Li₅¹⁴⁺ as an even chain of five: a lower bound from the local energy of a combination of Slater functions

An electron moves around these fixed nuclei, with positions (x, y, z) in bohr:
  1: charge 3 at (0, 0, −2.4)
  2: charge 3 at (0, 0, −1.2)
  3: charge 3 at (0, 0, 0)
  4: charge 3 at (0, 0, 1.2)
  5: charge 3 at (0, 0, 2.4)
E is the ground-state energy. In atomic units, without the constant repulsion between the nuclei, H = −∇²/2 + V, where V is the sum over the nuclei of −(charge)/(distance from the nucleus). Write Δ for ∇².
A variational calculation with many Gaussians gives E ≈ −12.36 (computed). The task is to prove a lower bound without a basis set.

Terms that are alike share a coefficient, and are written as sums:
  Σ is over all the nuclei
  Σ_A is over nuclei 1 and 5
  Σ_B is over nuclei 2 and 4
  Σ_C is over nucleus 3
  Σ_K is over the pairs (1, 2) and (5, 4), 1.2 apart
  Σ_L is over the pairs (2, 3) and (4, 3), 1.2 apart
Inside a sum, a is the electron's distance from the first nucleus and b from the second. So |∇a| = 1 and Δa = 2/a, and c = ∇a·∇b is the cosine of the angle between the directions to the two nuclei. Also r² = x² + y² + z².

For a positive function P, which may have cusps but no kink across a surface, the local energy of φ = P is
  W = Hφ/φ = V − ΔP/(2P).
For any state ψ, integration by parts gives ⟨ψ|H − W|ψ⟩ = ∫|∇ψ − ψ∇φ/φ|²/2 ≥ 0, so E ≥ inf W (Barta's inequality). If P is a linear combination of fixed functions, W ≥ a given bound is one linear constraint on the coefficients for each point, so the best bound comes from linear programs, and needs no integrals. Only a few constraints are active. Adding a multiple of f to P changes W at the rate ((V − W)f − Δf/2)/P. The sum of these rates, weighted by the active constraints' Lagrange multipliers, is the rate at which the best bound starts to change, so it gives the coefficient's sign. The exception is an f that outgrows P far away, as a negative coefficient would then make P negative. Limits are for ε → 0⁺. Where W diverges, the constraint is that its leading coefficient is not negative, and the rates are those of that coefficient. The rates use the printed coefficients. Multipliers and optimized values are only computed. The multipliers add up to 1, apart from those where W diverges, and negligible ones are left out. “Proved” means that P > 0 and W ≥ the bound were verified for all configurations by interval arithmetic on boxes, with 1/r as a coordinate far away, and with each pole bounded through its coefficient. Proved bounds are rounded down, and the gaps and their percentages come from the bounds and E as printed.

Far away, W tends to −k²/2 if P falls off as exp(−kr), so the bound can only approach E if k ≤ √(−2E) ≈ 4.97. Start with equal orbitals on all the nuclei, P = Σ(exp(−4.3a)). At a nucleus, W has a pole with coefficient 4.3/P minus the charge. For one nucleus of each kind:
  nucleus 1: P ≈ 1.006, coefficient 1.274
  nucleus 2: P ≈ 1.012, coefficient 1.249
  nucleus 3: P ≈ 1.012, coefficient 1.249
No pole is negative, and E ≥ −16.5 is proved, which leaves a gap of 4.1 to the computed E. W is lowest at (0, 0, 0.6), 0.60 from nuclei 3 and 4, which is constraint (1).

Each new term comes from a scan of simple ones, with exponents and constants sized from the variational calculation. Every candidate in turn is added, with all the coefficients roughly optimized, and is set aside if that fails or makes them very large. One of the rest is picked by how close its bound comes to the computed E, with a penalty for a long formula. The other candidates shown are sampled afterwards, favouring those that gain, but leaving out any that beat it or nearly tie. Pairs of the candidates shown are tried too, though some may be skipped. A pair is kept only if it looks clearly better than those tried that include the term picked and have no tiny coefficient. The search also tries dropping a term that it added earlier. These tries are reported only when they are adopted.

Round 1. About 90 candidates are tried for a term βf, including these:
  f = Σ_K(exp(−2.15a − 4.3b)), Δf = Σ_K((−4.3/a − 8.6/b + 4.6225(5 + 4c)) exp(−2.15a − 4.3b)).
  f = Σ_K((a − b) exp(−4.3a)), Δf = Σ_K((2/a − 8.6(a − b)/a − 2/b + 8.6(c − 1) + 18.49(a − b)) exp(−4.3a)).
  f = Σ_B(a exp(−15a)), Δf = Σ_B((2/a − 60 + 225a) exp(−15a)).
  f = exp(−4.3√(0.5 + r²)), Δf = (18.49r²/(0.5 + r²) + 4.3r²/((0.5 + r²)√(0.5 + r²)) − 12.9/√(0.5 + r²)) exp(−4.3√(0.5 + r²)).
  f = r² exp(−4.3√(0.2 + r²)), Δf = (6 + 18.49r⁴/(0.2 + r²) + 4.3r⁴/((0.2 + r²)√(0.2 + r²)) − 30.1r²/√(0.2 + r²)) exp(−4.3√(0.2 + r²)). It outgrows P far away, so β ≥ 0.
  f = Σ_C(a exp(−4.3a)), Δf = Σ_C((2/a − 17.2 + 18.49a) exp(−4.3a)). It outgrows P far away, so β ≥ 0.
  f = Σ_B(a² exp(−4.3a)), Δf = Σ_B((6 − 25.8a + 18.49a²) exp(−4.3a)). It outgrows P far away, so β ≥ 0.
With all the coefficients optimized again:
  f | rate at (1) | best β | bound
  Σ_K(exp(−2.15a − 4.3b)) | −0.11 | −0.54 | −16.4
  Σ_K((a − b) exp(−4.3a)) | −0.013 | no gain (meaning under about 1% of what is left to gain)
  Σ_B(a exp(−15a)) | −0.031 | −5.4 | −16.3
  exp(−4.3√(0.5 + r²)) | 0.51 | 3.4 | −15.5
  r² exp(−4.3√(0.2 + r²)) | 0.58 | 1.9 | −15.5
  Σ_C(a exp(−4.3a)) | 1.3 | 1.3 | −15.5
  Σ_B(a² exp(−4.3a)) | 1.1 | 3.7 | −14.8
Keep Σ_B(a² exp(−4.3a)), so that P = Σ(exp(−4.3a)) + β Σ_B(a² exp(−4.3a)).
With β = 3.7, E ≥ −14.8 is proved, which leaves a gap of 2.4.
At the optimum, the active constraints are:
  (1) (0, 0, 0.417), 0.42 from nucleus 3: multiplier 0.9
  (2) (0, 0, 0.99), 0.21 from nucleus 4: multiplier 0.1

Round 2. About 90 candidates are tried for a term γf, including these:
  f = Σ_L((a + b) exp(−2.15a − 2.15b)), Δf = Σ_L((2/a − 4.3(a + b)/a + 2/b − 4.3(a + b)/b − 8.6(1 + c) + 9.245(1 + c)(a + b)) exp(−2.15a − 2.15b)).
  f = Σ_C(a exp(−15a)), Δf = Σ_C((2/a − 60 + 225a) exp(−15a)).
  f = Σ_A(exp(−4.3a)), Δf = Σ_A((18.49 − 8.6/a) exp(−4.3a)).
  f = Σ_L((a − b)² exp(−2.15a − 2.15b)), Δf = Σ_L((4(a − b)/a − 4.3(a − b)²/a − 4(a − b)/b − 4.3(a − b)²/b + 4(1 − c) + 9.245(1 + c)(a − b)²) exp(−2.15a − 2.15b)).
  f = Σ_C(a exp(−6a)), Δf = Σ_C((2/a − 24 + 36a) exp(−6a)).
  f = Σ_K((a − b) exp(−4.3a)).
With all the coefficients optimized again:
  f | rates at (1), (2) | weighted sum | best γ | bound
  Σ_L((a + b) exp(−2.15a − 2.15b)) | 1.2, 0.041 | 1.1 | 1.2 | −13.84
  Σ_C(a exp(−15a)) | −0.13, −0.000065 | −0.12 | −3.6 | −14.46
  Σ_A(exp(−4.3a)) | −0.0055, −0.063 | −0.011 | no gain
  Σ_L((a − b)² exp(−2.15a − 2.15b)) | −0.61, 0.76 | −0.47 | −0.84 | −14.36
  Σ_C(a exp(−6a)) | 0.51, −0.074 | 0.45 | 1.1 | −14.50
  Σ_K((a − b) exp(−4.3a)) | −0.0060, −0.056 | −0.011 | no gain
Keep Σ_L((a + b) exp(−2.15a − 2.15b)), so that P = Σ(exp(−4.3a)) + β Σ_B(a² exp(−4.3a)) + γ Σ_L((a + b) exp(−2.15a − 2.15b)).
With γ = 1.2 and β = 2.5, E ≥ −13.85 is proved, which leaves a gap of 1.5.
At the optimum, the active constraints are:
  (1) (0, 0, 1.89), 0.51 from nucleus 5: multiplier 0.56
  (2) (0, 0, 0.98), 0.22 from nucleus 4: multiplier 0.28
  (3) (0, 0, 0.35), 0.35 from nucleus 3: multiplier 0.16

Round 3. About 80 candidates are tried for a term δf, including these:
  f = Σ_L((a − b)² exp(−2.15a − 2.15b)).
  f = Σ_L(exp(−4.3b)/(0.5 + a)), Δf = Σ_L((−8.6/(b(0.5 + a)) + 18.49/(0.5 + a) − 2/(a(0.5 + a)²) + 8.6c/(0.5 + a)² + 2/(0.5 + a)³) exp(−4.3b)).
  f = Σ_K(exp(−2.15a − 2.15b)/(a + b)), Δf = Σ_K((−4.3/(a(a + b)) − 4.3/(b(a + b)) + 9.245(1 + c)/(a + b) − 2/(a(a + b)²) − 2/(b(a + b)²) + 8.6(1 + c)/(a + b)² + 4(1 + c)/(a + b)³) exp(−2.15a − 2.15b)).
  f = Σ_C(exp(−4.3a)), Δf = Σ_C((18.49 − 8.6/a) exp(−4.3a)).
  f = Σ_K(exp(−4.3a − 2.15b)), Δf = Σ_K((−8.6/a − 4.3/b + 4.6225(5 + 4c)) exp(−4.3a − 2.15b)).
  f = Σ_K((a + b)² exp(−2.15a − 2.15b)), Δf = Σ_K((4(a + b)/a − 4.3(a + b)²/a + 4(a + b)/b − 4.3(a + b)²/b + 4(1 + c) − 17.2(1 + c)(a + b) + 9.245(1 + c)(a + b)²) exp(−2.15a − 2.15b)).
With all the coefficients optimized again:
  f | rates at (1), (2), (3) | weighted sum | best δ | bound
  Σ_L((a − b)² exp(−2.15a − 2.15b)) | −0.074, 0.51, −0.18 | 0.073 | no gain
  Σ_L(exp(−4.3b)/(0.5 + a)) | −0.013, −0.20, 0.97 | 0.092 | no gain
  Σ_K(exp(−2.15a − 2.15b)/(a + b)) | 2.8, −0.28, −0.017 | 1.5 | 2.1 | −13.39
  Σ_C(exp(−4.3a)) | −0.0082, −0.32, 0.14 | −0.072 | no gain
  Σ_K(exp(−4.3a − 2.15b)) | 1.0, −0.037, −0.0010 | 0.55 | 3.0 | −13.45
  Σ_K((a + b)² exp(−2.15a − 2.15b)) | 0.93, −0.37, −0.18 | 0.39 | 0.55 | −13.78
Keep Σ_K(exp(−2.15a − 2.15b)/(a + b)), so that P = Σ(exp(−4.3a)) + β Σ_B(a² exp(−4.3a)) + γ Σ_L((a + b) exp(−2.15a − 2.15b)) + δ Σ_K(exp(−2.15a − 2.15b)/(a + b)).
With δ = 2, γ = 2.4 and β = 0.2, E ≥ −13.4 is proved, which leaves a gap of 1.0.
At the optimum, the active constraints are:
  (1) (0, 0, 0.29), 0.29 from nucleus 3: multiplier 0.88
  (2) (0.72, 0, 1.87), 0.89 from nucleus 5: multiplier 0.12

Round 4. So far k = 4.3. Try other values in P = Σ(exp(−ka)) + β Σ_B(a² exp(−ka)) + γ Σ_L((a + b) exp(−0.5ka − 0.5kb)) + δ Σ_K(exp(−0.5ka − 0.5kb)/(a + b)), optimizing the coefficients for each:
  k = 3.5: −13.75
  k = 3.9: −13.51
  k = 4.3: −13.39
  k = 4.6: −13.43
  k = 4.9: set aside (meaning that the optimization failed, or made a coefficient far larger)
So k stays at 4.3.

Round 5. About 80 candidates are tried for a term ηf, including these:
  f = Σ_L(exp(−2.15a − 2.15b)), Δf = Σ_L((−4.3/a − 4.3/b + 9.245(1 + c)) exp(−2.15a − 2.15b)).
  f = Σ_B(a exp(−6a)), Δf = Σ_B((2/a − 24 + 36a) exp(−6a)).
  f = r² exp(−4.3√(0.2 + r²)).
  f = Σ_C(a exp(−4.3a)).
With all the coefficients optimized again:
  f | rates at (1), (2) | weighted sum | best η | bound
  Σ_L(exp(−2.15a − 2.15b)) | 0.42, −0.041 | 0.36 | 0.70 | −13.14
  Σ_B(a exp(−6a)) | −0.072, −0.12 | −0.078 | −0.35 | −13.37
  r² exp(−4.3√(0.2 + r²)) | −0.22, 0.0048 | −0.19 | −1.8 | −13.12
  Σ_C(a exp(−4.3a)) | 0.50, −0.0074 | 0.44 | 0.38 | −13.26
Keep r² exp(−4.3√(0.2 + r²)), so that P = Σ(exp(−4.3a)) + β Σ_B(a² exp(−4.3a)) + γ Σ_L((a + b) exp(−2.15a − 2.15b)) + δ Σ_K(exp(−2.15a − 2.15b)/(a + b)) + ηr² exp(−4.3√(0.2 + r²)).
With η = −2, δ = 0.7, γ = 2.6 and β = 1.03, E ≥ −13.13 is proved, which leaves a gap of 0.77.

In all, P = Σ(exp(−4.3a)) + 1.03 Σ_B(a² exp(−4.3a)) + 2.6 Σ_L((a + b) exp(−2.15a − 2.15b)) + 0.7 Σ_K(exp(−2.15a − 2.15b)/(a + b)) − 2r² exp(−4.3√(0.2 + r²))
gives E ≥ −13.13. The gap is 6.2% of the binding energy, −E.